First hole band in a continuum model of MoTe₂/WSe₂ at 1°

Take a moiré period of 4.9 nm and a mass of 0.6 mₑ, rounded so that a wave p = (h, j), in reciprocal vectors 60° apart, costs 139|p|² = 139(h² + hj + j²) meV. Summing over g = (1, 0), (−1, 1), (0, −1), and with illustrative couplings, one valley's holes see −10 Σ cos(g·r + 15°). K is (1/3, 1/3). With bands E₁(k) ≤ E₂(k) ≤ …, bound the first one's width W and the gap Δ = min E₂ − max E₁.

Bounds not marked as approximate are rounded outwards (lower ones down, upper ones up), scaled squared distances up and margins down. Percentages and bounds on W and Δ come from the printed numbers.

The potential is at least −29, so H ≥ 139|p|² − 29. Using that on the waves beyond a cutoff, in the Schur complement, gives a lower matrix to set against Ritz's. At Γ and ±K, combine each wave with its turns by 120°, which takes (1, 0) to (−1, 1), and by 240°, weighted by 1, ωᵐ and ω²ᵐ, with ω = exp(2πi/3). H conserves this rotation index m, and the waves with |p|² ≤ 1/3 give these small matrices:

k | m | diagonal entry | lowest level ≤ | with more waves
Γ | 0 | 0 | 0 | [−1.2, −1.1]
Γ | 1 | – | – | [133.6, 133.7]
Γ | 2 | – | – | [133.6, 133.7]
K | 0 | 139/3 − 10 cos 15° ≈ 36.67 | 36.7 | [35.8, 35.9]
K | 1 | 139/3 − 10 cos 135° ≈ 53.404 | 53.5 | [52.8, 52.9]
K | 2 | 139/3 − 10 cos 255° ≈ 48.92 | 49.0 | [48.6, 48.7]

Time reversal gives −K the levels of K, with m = 1 and 2 exchanged. In the whole zone |k| ≤ 1/√3, and one lower matrix serves for all levels below 131 if the omitted waves lie higher:

waves | omitted waves at least | upper − lower for E₁ and E₂ at the corners
13 | 139(√4 − 1/√3)² − 29 ≈ 252 | up to about 0.23
19 | 139(√7 − 1/√3)² − 29 ≈ 566 | up to about 0.00034

The symmetry k → −k, the rotations and a mirror with complex conjugation leave 1/12 of the zone, a triangle with corners Γ = (0, 0), M = (1/2, 0) and K = (1/3, 1/3). Cut it into cells, and let μ ≤ E₁ be the lower matrix's least eigenvalue. For any point c, μ − 139|k − c|² is concave in k, so its least value at the corners bounds the whole cell. With rounded entries, four triangles give E₁ ≥ −1.4:

corners | μ there | c | 139 × squared distance to c | least difference
Γ, (1/4, 0), (1/12, 1/12) | −1.2, 7.3, 1.7 | Γ | 0, 8.7, 2.9 | −1.4
(1/12, 1/12), (1/4, 0), (1/6, 1/6) | 1.7, 7.3, 10.1 | (1/12, 1/12) | 0, 2.9, 2.9 | 1.7
(1/6, 1/6), M, K | 10.1, 28.2, 35.8 | (1/6, 1/6) | 0, 11.6, 11.6 | 10.1
(1/4, 0), M, (1/6, 1/6) | 7.3, 28.2, 10.1 | (1/4, 0) | 0, 8.7, 2.9 | 7.2

From above, freeze each cell's lowest state at its centre. Its energy is convex in k, so the corners prove E₁ ≤ 41.8:

corners | frozen state's energy there
Γ, M, (1/6, 1/6) | −0.8, 33.0, 10.3
(1/6, 1/6), (1/3, 1/12), (1/4, 1/4) | 10.4, 18.6, 24.1
(1/4, 1/4), (1/3, 1/12), K | 24.1, 19.1, 41.8
(1/3, 1/12), M, K | 20.5, 30.1, 40.8

E₂ is bounded from below like E₁, after adding to the lower matrix a large multiple of the projector on the centre's lowest state, which has rank one. Conversely, E₁ ≤ −1.1326 at Γ, E₁ ≥ 35.8530 at K and E₂ ≤ 39.2177 at M, so Δ ≤ 3.3647 and W ≥ 36.9856. The slack is the distance to that, as a share of it. Now bisect the worst cell repeatedly, each half keeping its parent's bound if that is better. Here the corner values and distances aren't rounded.

triangles, at most | min E₁ ≥ | max E₁ ≤ | min E₂ ≥ | W ≤ | slack | time
4 | −1.2 | 41.8 | 35.3 | 43.0 | 16% | 68 ms
16 | −1.14 | 36.19 | 38.83 | 37.33 | 0.93% | 0.2 s
64 | −1.1337 | 35.8533 | 39.2174 | 36.9870 | 0.0038% | 0.8 s

So 36.9856 ≤ W ≤ 36.9870 and 3.3641 ≤ Δ ≤ 3.3647 meV. The band is isolated, with Δ/W ≥ 0.090, and has m = 0, 0 and 0 at Γ, K and −K.

As the amplitude varies from its 10 meV, these are the lowest state's m and the least margin by which it lies below the next:

amplitude | Γ | K | −K
2 | 0, by 137 | 0, by 2.4 | 0, by 2.4
6 | 0, by 133 | 0, by 7.5 | 0, by 7.5
20 | 0, by 126 | 0, by 26 | 0, by 26
60 | 0, by 142 | 0, by 86 | 0, by 86